Four strictly correlated electrons in a dot of 12 squares

In the continuous plane, the density ρ is constant on unit squares, listed with their lowest corners: A (2,0) 0.3, B (3,0) 0.25, C (4,0) 0.05, D (0,1) 0.1, E (1,1) 0.4, F (2,1) 0.7, G (3,1) 0.5, H (1,2) 0.3, J (2,2) 0.6, K (3,2) 0.45, L (2,3) 0.2, M (3,3) 0.15. Pairs at distance d repel with w = 1/d. V is the least mean repulsion of any plan, a joint distribution of the 4 positions with density ρ.

Bounds on V and on the minimum over configurations are rounded outwards (lower ones down, upper ones up) after allowing for numerical error, which can lower even a round value. Gaps come from the printed numbers.

With ∫rρ = (10.55, 7.45) and ∫r²ρ ≈ 47.767, the mean d² of a pair is at most (2/3)(47.767 − 166.805/4) ≈ 4.044, which would need a fixed centre of mass. As w is falling and convex in d², V ≥ 2.983.

A plan on cell centres becomes a continuous one, with the same distances, when all particles slide together across their cells. This one gives V ≤ 3.813:
probability | cells | d² | repulsion, rounded
0.2 | AEGJ | 2, 2, 4, 4, 2, 2 | 0.707 + 0.707 + 0.500 + 0.500 + 0.707 + 0.707 = 3.828
0.05 | AFJK | 1, 4, 5, 1, 2, 1 | 1.000 + 0.500 + 0.447 + 1.000 + 0.707 + 1.000 = 4.654
0.05 | AFJM | 1, 4, 10, 1, 5, 2 | 1.000 + 0.500 + 0.316 + 1.000 + 0.447 + 0.707 = 3.970
0.25 | BFHK | 2, 8, 4, 2, 2, 4 | 0.707 + 0.354 + 0.500 + 0.707 + 0.707 + 0.500 = 3.475
0.05 | CFHK | 5, 13, 5, 2, 2, 4 | 0.447 + 0.277 + 0.447 + 0.707 + 0.707 + 0.500 = 3.085
0.1 | DFGJ | 4, 9, 5, 1, 1, 2 | 0.500 + 0.333 + 0.447 + 1.000 + 1.000 + 0.707 = 3.987
0.1 | EFKL | 1, 5, 5, 2, 4, 2 | 1.000 + 0.447 + 0.447 + 0.707 + 0.500 + 0.707 = 3.808
0.1 | EGJM | 4, 2, 8, 2, 4, 2 | 0.500 + 0.707 + 0.354 + 0.707 + 0.500 + 0.707 = 3.475
0.1 | FGJL | 1, 1, 4, 2, 5, 1 | 1.000 + 1.000 + 0.500 + 0.707 + 0.447 + 1.000 = 4.654

For a lower bound, take any plan and round each coordinate up or down at random, independently and without bias, to a mesh of spacing h. That adds a variance of h²/6 on average, so if w″ ≤ κ the repulsion rises by at most κh²/6 for each pair and axis, or 2κh² in all. Lowering 1/d to (3c² − d²)/(2c³) for d < c makes κ = 2/c³. Whatever the plan, each cell's weight goes equally to its corners, giving node occupations m. So for any potential u on the nodes, the rounded plan costs at least the mesh bound, Σmu + min(repulsion − Σu), minimized over all their configurations. For h = 1 and c = 2, with an optimal u rounded:
y = 0, x = 2, 3, 4, 5: m = 0.075, 0.1375, 0.075, 0.0125; u = 0.328, 0.392, 0.226, 0
y = 1, x = 0, 1, 2, 3, 4, 5: m = 0.025, 0.125, 0.35, 0.4375, 0.2, 0.0125; u = 0.011, 0.404, 0.77, 0.831, 0.541, 0.15
y = 2, x = 0, 1, 2, 3, 4: m = 0.025, 0.2, 0.5, 0.5625, 0.2375; u = 0.063, 0.493, 0.906, 1, 0.672
y = 3, x = 1, 2, 3, 4: m = 0.075, 0.275, 0.35, 0.15; u = 0.34, 0.687, 0.748, 0.459
y = 4, x = 2, 3, 4: m = 0.05, 0.0875, 0.0375; u = 0.263, 0.309, 0.144
Rounded down, Σmu is 2.7553 and the minimum is 0.1869, with particles at (0, 2), (3, 2), (3, 2) and (3, 2).

Finer meshes, with upper bounds from sliding plans across cells of side h (the best of which stands for V in gap/V), give
h | nodes | c | mesh bound | 2κh², rounded up | V ≥ | V ≤ | gap/V | time
1 | 22 | 2 | 2.942 | 0.500 | 2.442 | 3.813 | 39% | 0.06 s
1/2 | 67 | 1.6 | 3.269 | 0.245 | 3.024 | 3.525 | 14% | 0.8 s
1/3 | 136 | 1.5 | 3.339 | 0.132 | 3.207 | 3.476 | 7.7% | 11 s

Averages over the finest plan (uncertified):
one electron in | the others' centre | nearest neighbour
A, around (2.5, 0.5) | (2.7, 2.4) | 1.5
B, around (3.5, 0.5) | (2.4, 2.2) | 1.6
C, around (4.5, 0.5) | (2.4, 2.0) | 2.0
D, around (0.5, 1.5) | (2.9, 1.9) | 1.9
E, around (1.5, 1.5) | (3.1, 2.0) | 1.4
F, around (2.5, 1.5) | (2.6, 1.9) | 1.3
G, around (3.5, 1.5) | (2.3, 2.0) | 1.4
H, around (1.5, 2.5) | (3.0, 1.6) | 1.5
J, around (2.5, 2.5) | (2.7, 1.7) | 1.3
K, around (3.5, 2.5) | (2.3, 1.6) | 1.4
L, around (2.5, 3.5) | (2.7, 1.4) | 1.6
M, around (3.5, 3.5) | (2.5, 1.6) | 1.8